Uncertainty principles compared for a three-term power-law potential in three dimensions

A particle in three dimensions has H = −∇² + V with V = 4r⁴ + r/2 − 1/r (ħ²/2m = 1). E₀ is its lowest energy with angular momentum ℓ = 1. Find which inequalities for the kinetic energy T bound E₀, and how well.

Bounds are rounded outwards (lower ones down, upper ones up). Gaps and percentages come from the rounded numbers as printed.

Writing ψ = rYf(r), with Y a spherical harmonic, makes f a radial function in 5 dimensions, with ∇²f = f″ + 4f′/r and weight r⁴.

The radial field r^q has divergence (q + 4)r^(q − 1), so Cauchy–Schwarz gives 4T⟨r^(2q)⟩ ≥ (q + 4)²⟨r^(q − 1)⟩². The power means ⟨r^k⟩^(1/k) grow with k.

Hardy, q = −1. T ≥ (9/4)⟨1/r²⟩, so H ≥ U = 4r⁴ + r/2 − 1/r + 9/(4r²), and
  r²(U − 21/5) = 4r⁶ + r³/2 − 21r²/5 − r + 9/4 = r(r − 3/4)²(4r³ + 6r² + 27r/4 + 29/4) + (921/320)(r − 1625/1842)² + 2371/235776 ≥ 0
gives E₀ ≥ 21/5 = 4.2.

Coulomb, q = 0. With s = 1/⟨1/r⟩, T ≥ 4/s², while ⟨r⁴⟩ ≥ s⁴, ⟨r⟩ ≥ s and ⟨1/r⟩ = 1/s. So ⟨H⟩ ≥ F = 4s⁴ + s/2 − 1/s + 4/s², and
  s²(F − 171/25) = 4s⁶ + s³/2 − 171s²/25 − s + 4 = (s − 7/8)²(4s⁴ + 7s³ + 147s²/16 + 359s/32 + 639/256) + (83521/25600)(s − 925/1156)² ≥ 0
gives E₀ ≥ 171/25 = 6.84.

Heisenberg, q = 1. With s = √⟨r²⟩, T ≥ 25/(4s²). But ⟨r⟩ ≤ s and ⟨1/r⟩ ≥ 1/s point the wrong way for r/2 and −1/r, so the minimum of 4s⁴ + s/2 − 1/s + 25/(4s²), about 9.602, is not shown to be a bound.

Sharing T. A share α holds off the attraction, as αT − ⟨1/r⟩ ≥ −1/(16α) by q = 0, and the rest uses q = 1/2, with s = ⟨r⟩ and T ≥ 81/(16s²). The best share is near 0.10. For α = 1/6 the rest is at least F = 4s⁴ + s/2 + 135/(32s²), and
  s²(F − 33/4) = 4s⁶ + s³/2 − 33s²/4 + 135/32 = (s − 9/10)²(4s⁴ + 36s³/5 + 243s²/25 + 3041s/250 + 443/250) + 4(s − 5/6)² + 257s/75000 + 5087/900000 ≥ 0
gives E₀ ≥ −3/8 + 33/4 = 63/8 = 7.875.

Upper bound. The mean energy of any trial state is at least E₀. The state f = e^(−a²r²/2) has ⟨rⁿ⁺²⟩/⟨rⁿ⟩ = (n + 5)/(2a²) and ⟨r⟩ = 8/(3√π·a), and kinetic energy 5a²/2. So ⟨H⟩ = 5a²/2 + 35/a⁴ + 4/(3√π·a) − 4a/(3√π), which has a minimum near a = 1.78, and a = 7/4 gives E₀ ≤ 245/32 + 1280/343 + 16/(21√π) − 7/(3√π) < 10.502.

So 7.875 ≤ E₀ ≤ 10.502, a gap of 34% of the kinetic energy (7.83). Numerically (uncertified) E₀ ≈ 10.4287. On the same scale the lower bounds 4.200, 6.840 and 7.875 miss it by 80%, 46% and 33%, and the upper by 0.94%.